Bounds from concavity in the extended Hubbard model on the frustrated diamond chain at n = 10/9

Spin-½ electrons move on an infinite one-dimensional lattice with sites A, B and C in each cell. Each cell's bonds, with the far end's cell offset in brackets, are of two types:
  α (sides): A–B, A–C, B–A(1), C–A(1), with t = 1
  β (short diagonals): B–C, with t = −1
Coordination numbers are 4 for A, and 3 for B and C.

  H = Σ_bonds [−t T_ij + V n_i n_j] + Σ_sites U d_i,

with T_ij = Σ_σ (c†_iσ c_jσ + h.c.), n_i = n_i↑ + n_i↓ and d_i = n_i↑ n_i↓. Here V = 0.5 and U = 1. There are n = 10/9 electrons per site, or 10/3 per cell, and e is the ground-state energy per site. What do energy bounds at other values of U prove about w = ⟨∂H/∂U⟩ per site, in any ground state at U = 1?

Bounds on e and w are rounded outwards (lower ones down, upper ones up). Gaps come from the printed numbers.

Here w = (1/3)⟨d_i on A⟩ + (2/3)⟨d_i on B and C⟩, averaged over equivalent terms. The ground state at U = 1 is a trial state at any other U, so e(U) ≤ e(1) + (U − 1)w. A lower bound at a larger U therefore limits w from below, and one at a smaller U from above.

Lower bounds come from Anderson's argument. In a symmetry-averaged state equivalent terms have equal means, so one cell of H − μ Σ n_i has the same mean as any cluster operator h with the same total coefficient for each type of term. That mean is at least the lowest level of h over all particle numbers. The equivalent sites are B ~ C. The coefficients are optimized on the sites A0 B0 C0 A1, and then on B0 C0 A1 B1 C1 A2 B2 C2, there with T_ij and S_i·S_j allowed on further pairs (S_i the spin at i), in 5 s a point. Sites are named by position, so B1 is site B of cell 1. Upper bounds are from matrix-product states of bond dimension up to 56. The gap between the two is given relative to the energy that the upper bound gains over uncorrelated sites, filled at random so as to minimize just the on-site terms.

At U = 1, with sites numbered from 1 as listed, the coefficients on four sites, at μ = 0.85, round to
  h = −4(T_12 + T_13 + T_24 + T_34)/4 + T_23 + (d_1 + d_4)/2 + 2(d_2 + d_3)/2 + 2(n_1 n_2 + n_1 n_3 + n_2 n_4 + n_3 n_4)/4 + 0.5 n_2 n_3 − 0.85(n_1 + n_4)/2 − 1.7(n_2 + n_3)/2.
With 0, 1, 2, … electrons the lowest levels are about 0.00, −2.16, −3.88, −4.624, −4.629, −3.54, −2.23, 2.53, 7.90. The proved minimum gives e ≥ [−4.6287 + 0.85 × 10/3]/3 ≥ −0.599.

At U = 2, the coefficients on four sites, at μ = 1.53, round to
  h = −4(T_12 + T_13 + T_24 + T_34)/4 + T_23 + 2(d_1 + d_4)/2 + 4(d_2 + d_3)/2 + 2(n_1 n_2 + n_1 n_3 + n_2 n_4 + n_3 n_4)/4 + 0.5 n_2 n_3 − 1.53(n_1 + n_4)/2 − 3.06(n_2 + n_3)/2.
The levels are about 0.00, −2.65, −4.78, −5.947, −5.947, −5.03, −3.62, 1.18, 6.82. The proved minimum gives e ≥ [−5.9474 + 1.53 × 10/3]/3 ≥ −0.283.

The table's other lower bounds, including all those on 8 sites, come from separate certificates that are not shown. Unless stated otherwise, what follows uses the better lower bound in each row.
U | lower bound, 4 sites | lower bound, 8 sites | upper bound | uncorrelated sites | gap
0 | −0.936 | −0.744 | – | – | –
0.25 | −0.850 | −0.658 | – | – | –
0.5 | −0.765 | −0.574 | −0.517 | 1.084 | 3.6%
0.75 | −0.681 | −0.492 | – | – | –
1 | −0.599 | −0.411 | −0.354 | 1.140 | 3.8%
1.5 | −0.438 | −0.256 | – | – | –
2 | −0.283 | −0.107 | −0.050 | 1.251 | 4.4%
3 | 0.013 | 0.169 | – | – | –
4 | 0.294 | 0.417 | – | – | –

The chords from U = 1 are:
  to 0: w ≤ (−0.354 + 0.744) ≤ 0.390
  to 0.25: w ≤ (−0.354 + 0.658)/0.75 ≤ 0.406
  to 0.5: w ≤ (−0.354 + 0.574)/0.5 ≤ 0.440
  to 0.75: w ≤ (−0.354 + 0.492)/0.25 ≤ 0.552
  to 1.5: w ≥ (−0.256 + 0.354)/0.5 ≥ 0.196
  to 2: w ≥ (−0.107 + 0.354) ≥ 0.247
  to 3: w ≥ (0.169 + 0.354)/2 ≥ 0.261
  to 4: w ≥ (0.417 + 0.354)/3 ≥ 0.257
So 0.261 ≤ w ≤ 0.390, from U = 3 and 0. The trial state has 0.319 (uncertified). With four sites the range is 0.216 to 0.582. The short chord to 1.5 is not the best, and over so small a step the gap 0.057 amounts to 0.11 in w.

At U = 0.5 the best chords go to 3 and 0: w ≥ (0.169 + 0.517)/2.5 ≥ 0.274 and w ≤ (−0.517 + 0.744)/0.5 ≤ 0.454, against 0.333 in the trial state.
At U = 2 the best chords go to 4 and 0: w ≥ (0.417 + 0.050)/2 ≥ 0.233 and w ≤ (−0.050 + 0.744)/2 ≤ 0.347, against 0.290 in the trial state.
These two ranges overlap, so they do not prove that w changes at all. Concavity also fills in the table: e(1.25) is at least the average of −0.411 and −0.256, so at least −0.334, and at most −0.354 + 0.25 × (0.390) ≤ −0.256.